Certifying the spin gap of an open chain of 8 sites in the Hubbard model

The eight sites have one orbital each, and the seven bonds are 1–2–…–8. The Hamiltonian is H = −t Σ hᵢⱼ + U Σ nᵢ↑nᵢ↓, where hᵢⱼ = Σσ (c†ᵢσ cⱼσ + h.c.) hops along a bond. Here t = 1 and U = 4, so energies are in units of t.

For six electrons in this finite lattice model, E(S) is the lowest energy with total spin S. Which spin lies lowest, and by how much?

Bounds are rounded outwards (lower ones down, upper ones up). Gaps and percentages come from the rounded numbers.

The one-electron levels are ±1.879, ±1.532, ±1 and ±0.347, so six free electrons close a shell below a gap of 0.653. Site by site, the frontier orbitals are (0.41, 0.41, 0, −0.41, −0.41, 0, 0.41, 0.41) at −1 and (0.46, 0.16, −0.41, −0.30, 0.30, 0.41, −0.16, −0.46) at −0.347.

S | multiplets | free electrons | E(S) ≤ (numerical eigenvector)
0 | 1,176 | −8.82 | −5.930
1 | 1,512 | −8.17 | −5.623
2 | 420 | −6.29 | −4.717
3 | 28 | −3.41 | −3.411

The trial states suggest Δ = E(1) − E(0) ≈ 0.307, but a positive lower bound on Δ needs a lower bound on E(1) above −5.930. We minimize ⟨H⟩ over moments for which ⟨A†B⟩ is a positive semidefinite matrix, and verify the dual solution in interval arithmetic. The sector enters as ⟨A†Z⟩ = 0 for Z = Σnᵢ − 6 and the total Sᶻ − S and S⁺, which annihilate a multiplet's top state. Moments are averaged over the symmetry (1↔8, 2↔7, 3↔6, 4↔5). Rung 0 draws A and B from 1, cᵢσ, nᵢ, nᵢ↑nᵢ↓, cᵢ↑cᵢ↓ and the spins Sᵢ, and each later rung adds a family, all together with adjoints, spin-rotated images and i ↔ j.

rung | added | moments | seconds | E(0) ≥ | E(1) ≥ | Δ ≥ | Δ ≤
0 | – | 116 and 208 | 0.1 | −8.823 | −8.171 | −2.241 | 3.200
1 | nᵢ↓cᵢ↑ on the 8 sites | 160 and 296 | 0.1 | −6.759 | −6.451 | −0.521 | 1.136
2 | Sᶻᵢcⱼ↑ + S⁻ᵢcⱼ↓ on the 7 bonds | 286 and 557 | 0.3 | −6.178 | −5.888 | 0.042 | 0.555
3 | Sᶻᵢcₖ↑ + S⁻ᵢcₖ↓ on the 6 pairs i, k two bonds apart | 444 and 912 | 1 | −6.123 | −5.834 | 0.096 | 0.500
4 | nᵢcⱼ↑ on the 7 bonds | 677 and 1389 | 2.8 | −6.067 | −5.747 | 0.183 | 0.444
5 | c†ᵢσ cⱼσ′ and cᵢσ cⱼσ′ on the 7 bonds | 795 and 1701 | 3.6 | −6.059 | −5.743 | 0.187 | 0.436
6 | c†ⱼ↓cᵢ↑cᵢ↓ on the 7 bonds | 1080 and 2276 | 5.2 | −6.015 | −5.706 | 0.224 | 0.392

Rung 2 is the first to prove Δ > 0, and the last bracket is 55% as wide as the expected gap. For the other spins, rung 1 without the condition on S⁺ gives E(S) ≥ −5.381 for all S ≥ 2. So the ground state is a singlet, and these bounds put every other spin at least 0.224 higher. Here the sectors are small enough for verified Cholesky factorizations of H − E. With the numerical eigenvectors they give −5.9301 ≤ E(0) ≤ −5.9300 and −5.6233 ≤ E(1) ≤ −5.6232, so 0.3067 ≤ Δ ≤ 0.3069. The differences of each rung's two lower bounds, 0.308, 0.290, 0.289, 0.320, 0.316 and 0.309 from rung 1 on, are only estimates. At rung 5, a rotation-invariant mixture with only ⟨S²⟩ ≥ 2 has 795 moments and gives E(1) ≥ −6.047, a loss of 0.304. Keeping Sᶻ = 1 but dropping the condition on S⁺ gives −5.743, with no loss at these digits.

Some uncertified moments at rung 6, beside the symmetry-averaged trial states', are:

moment | S = 0, optimum | S = 0, trial | S = 1, optimum | S = 1, trial
⟨Sᶻ₁⟩ | 0.000 | 0.000 | 0.253 | 0.267
⟨Sᶻ₂⟩ | 0.000 | 0.000 | 0.060 | 0.042
⟨Sᶻ₃⟩ | 0.000 | 0.000 | 0.067 | 0.058
⟨Sᶻ₄⟩ | 0.000 | 0.000 | 0.120 | 0.133
⟨h₁₂⟩ | 1.179 | 1.214 | 1.008 | 1.027
⟨h₂₃⟩ | 1.056 | 1.053 | 1.021 | 1.026
⟨h₃₄⟩ | 0.973 | 0.935 | 1.056 | 1.079
⟨h₄₅⟩ | 1.096 | 1.132 | 0.861 | 0.786
electrons per orbital at −1.532 | 1.804 | 1.812 | 1.782 | 1.810
electrons per orbital at −1.000 | 1.638 | 1.716 | 1.019 | 0.977
electrons per orbital at −0.347 | 0.288 | 0.187 | 0.895 | 0.935
electrons per orbital at 0.347 | 0.139 | 0.131 | 0.194 | 0.145

For other values of U the first rungs give these lower bounds on Δ.

U | E(0) ≤ | E(1) ≤ | difference | rung 1 | rung 2 | rung 3 | rung 4 | rung 5 | rung 6
−8 | −26.236 | −20.717 | 5.519 | 4.178 | 4.700 | 4.876 | 5.197 | 5.214 | 5.320
−2 | −11.768 | −10.570 | 1.198 | 0.836 | 0.966 | 1.013 | 1.124 | 1.134 | 1.164
1 | −7.790 | −7.273 | 0.517 | 0.400 | 0.475 | 0.486 | 0.501 | 0.502 | 0.509
2 | −6.995 | −6.570 | 0.425 | 0.063 | 0.304 | 0.334 | 0.374 | 0.376 | 0.397
8 | −4.906 | −4.717 | 0.189 | −1.152 | −0.236 | −0.158 | −0.012 | −0.005 | 0.041
16 | −4.208 | −4.106 | 0.102 | −1.588 | −0.451 | −0.350 | −0.142 | −0.136 | −0.078